A one-dimensional cluster A₂B with contact forces

The real line holds two bosons A of mass 1 and a fixed centre B. H = Σpᵢ²/2mᵢ + Σgᵢⱼδ(xᵢ − xⱼ) over three pairs (ħ = 1), where g(AA) = −1 and g(AB) = −2. Is A₂B stable, and where is the bottom E of its spectrum?

Decimal bounds, including those on the margin of stability, are rounded outwards (lower ones down, upper ones up). Percentages come from the printed bounds.

A pair of reduced mass μ has the cusp exp(−κ|x|), with κ = −μg: κ(AA) = 1 × 1/2 = 1/2 and κ(AB) = 2 × 1 = 2. So A₂ is bound at −½ × 1/2 × 1 = −1/4 and AB is bound at −½ × 2 × 2 = −2.

Share each particle's kinetic energy equally among its attractive pairs (two for A), which then have reduced masses μ(AA) = 1 and μ(AB) = 2. That gives E ≥ −Σμg²/2 = −17/2 = −8.5000.

Barta: E is at least the least Hψ/ψ of any positive ψ. The product ψ of the three cusps cancels every δ, and decays in each gap at the rate a = Σκ of the pairs spanning it. With vᵢ = −∂ᵢ ln ψ/mᵢ, the two orderings up to reflection have
ordering | a | v | Hψ/ψ = −Σ½mv² | probability
AAB | 5/2, 4 | −5/2, −3/2, 0 | −25/8 − 9/8 = −17/4 | 5/9
ABA | 5/2, 5/2 | −5/2, 0, 5/2 | −25/8 − 25/8 = −25/4 | 4/9
The least value, in ABA, proves E ≥ −25/4 = −6.2500. The probabilities go as 1/Πa, halved for ABA with no separate mirror image, and averaging gives E ≤ −185/36 ≤ −5.1388.

The v need not be a gradient. Squaring ∂ᵢ + mᵢvᵢ proves E ≥ −max Σ½mv² whenever the separation speeds of two neighbours, before and after their exchange, add up to at least −2g: 2 for AA and 4 for AB. The centre B keeps v = 0. The optimum rounds to this, with v reversed and negated in mirror images.
ordering | v | Σ½mv²
AAB | −2.72, −1.72, 0 | 5.1784
ABA | −2.28, 0, 2.28 | 5.1984
In AAB, for instance, AA has 2 × 1 = 2 and AB has 1.72 + 2.28 = 4 with ABA. Hence E ≥ −5.1984.

For an upper bound, let the rate in a gap depend freely on the two groups that it separates: a = 2.4 for A–AB and 4.2 for B–A₂.
ordering | probability | v | Σ½mv² | contacts Σga
AAB | 0.5333 | −2.4, −1.8, 0 | 4.500 | −2.4 − 8.4 = −10.8
ABA | 0.4667 | −2.4, 0, 2.4 | 5.760 | −4.8 − 4.8 = −9.6
The unrounded entries give E ≤ −5.1520, and sums of 3, 8 and 24 such functions, with identical particles told apart and then symmetrized, give −5.1654, −5.1685 and −5.1693 (0.42 s).

Against E ≤ −5.1693, relative gaps are 64% for shared kinetic energy, 21% for Barta and 0.37% for the unrounded v, whose bound is −5.1883 (4 ms). Uncertified, the optimum's multipliers (and the trial state) give probability 0.506 (0.525) to AAB and 0.494 (0.475) to ABA, while ⟨δ⟩ is 1.38 (1.34) for AA and 2.25 (2.25) for AB.

Thresholds are −2 for A + AB and −1/4 for B + A₂. So A₂B is stable, by at least 3.1693 and at most 3.1883, against A + AB.